Bound states of a waveguide junction with three leads

· · A · ↑ ·
↑ · B C D ·
E F G · · ·
· · H I J K
L M N · O ·
↓ · · · · ·

The lettered columns are 3, 3, 3, 2, 3 and 2 wide, and the rows, from the top, 2, 2, 2, 3 and 2 high. Each arrow continues its row or column to infinity. With hard walls, bound the eigenvalues λₙ of −∇² below the continuum.

Bounds are rounded outwards (lower ones down, upper ones up). Gaps and binding energies come from the printed numbers.

The leads are 3 wide, so the continuum's edge is π²/9 = 1.096623. Hersch's method gives each shared border its own number p, and adds p∫ψ² over that border to the energy on one side and −p∫ψ² on the other, which changes nothing in total. Each piece then separates into intervals with these Robin coefficients at their ends (∞ at walls), and λ₁ is at least the lowest piece's level. The table gives each interval's two coefficients and its ground state, with rounded constants and coordinates measured within the piece, and adds up the exact levels, each rounded down.

piece | x ends: ground state | y ends: ground state | level ≥
A | (∞, ∞): sin(πx/3) | (−0.7, ∞): sinh(0.570(2−y)) | 1.096 − 0.326 = 0.770
B | (∞, 1.3): sin(0.854x) | (−0.3, 0.7): sinh(0.0889(2−y) + 0.13) | 0.728 − 0.008 = 0.720
C | (−1.3, 0.6): cosh(1.31(2−x) + 0.50) | (∞, ∞): sin(πy/2) | −1.704 + 2.467 = 0.763
D | (−0.6, ∞): sinh(0.560(3−x)) | (∞, 0.61): sin(1.05y) | −0.314 + 1.099 = 0.785
E | (∞, −0.6): sinh(0.560x) | (∞, 0.61): sin(1.05y) | −0.314 + 1.099 = 0.785
F | (0.6, −1.3): cosh(1.30x + 0.50) | (∞, ∞): sin(πy/2) | −1.692 + 2.467 = 0.775
G | (1.3, ∞): sin(0.854(3−x)) | (−0.2, 0.3): sinh(0.0968(2−y) + 0.33) | 0.728 − 0.010 = 0.718
H | (∞, 0.5): sin(0.725x) | (0.5, 0.2): cos(0.431y − 0.86) | 0.525 + 0.185 = 0.710
I | (−0.5, 0): cosh(0.600(2−x)) | (∞, ∞): sin(πy/3) | −0.360 + 1.096 = 0.736
J | (0, 0.7): cos(0.364x) | (0.7, ∞): sin(0.770(3−y)) | 0.132 + 0.592 = 0.724
K | (−0.7, ∞): sinh(0.570(2−x)) | (∞, ∞): sin(πy/3) | −0.326 + 1.096 = 0.770
L | (∞, −0.6): sinh(0.560x) | (0.61, ∞): sin(1.05(2−y)) | −0.314 + 1.099 = 0.785
M | (0.6, −1.3): cosh(1.30x + 0.50) | (∞, ∞): sin(πy/2) | −1.692 + 2.467 = 0.775
N | (1.3, ∞): sin(0.854(3−x)) | (∞, −0.5): y | 0.728
O | (∞, ∞): sin(πx/3) | (∞, −0.7): sinh(0.570y) | 1.096 − 0.326 = 0.770

The leads at D, E and L, with p = −0.61, have π²/9 − 0.61² ≥ 0.724. So λ₁ ≥ 0.710.

Cutting off a lead 1.5 widths down with a Robin wall of coefficient κ leaves a tail that costs at least its threshold minus κ². So λₙ is at least the smaller of that and the cut region's n-th level, which finite elements bound by Lehmann–Goerisch. The same functions, with tails that decay at the rate κ, give upper bounds. Binding is the edge minus the upper bound.

n | κ | lower | upper | binding/edge | gap/binding
1 | 0.5111 | 0.835244 | 0.835292 | 23.8% | 0.018%
2 | 0.36 | 0.966890 | 0.966932 | 11.8% | 0.032%

Neumann cuts at the arrows' tails leave level 3 at or above 1.132, so exactly two levels lie below the edge. The maps give the trial probabilities in percent (uncertified), with the sign of ψ, or ± where both signs matter.

n = 1, with under 1% in the leads:
 ·  · <1  ·  ·  ·
 ·  ·  4 <1 <1  ·
<1 <1 15  ·  ·  ·
 ·  · 45 15 14  1
<1 <1  4  ·  2  ·

n = 2, with under 1% in the leads:
  ·   ·  −1   ·   ·   ·
  ·   ·  −6  <1  <1   ·
 <1  <1 −10   ·   ·   ·
  ·   ·  −8  +4 +55  +6
 <1  <1  −1   ·  +9   ·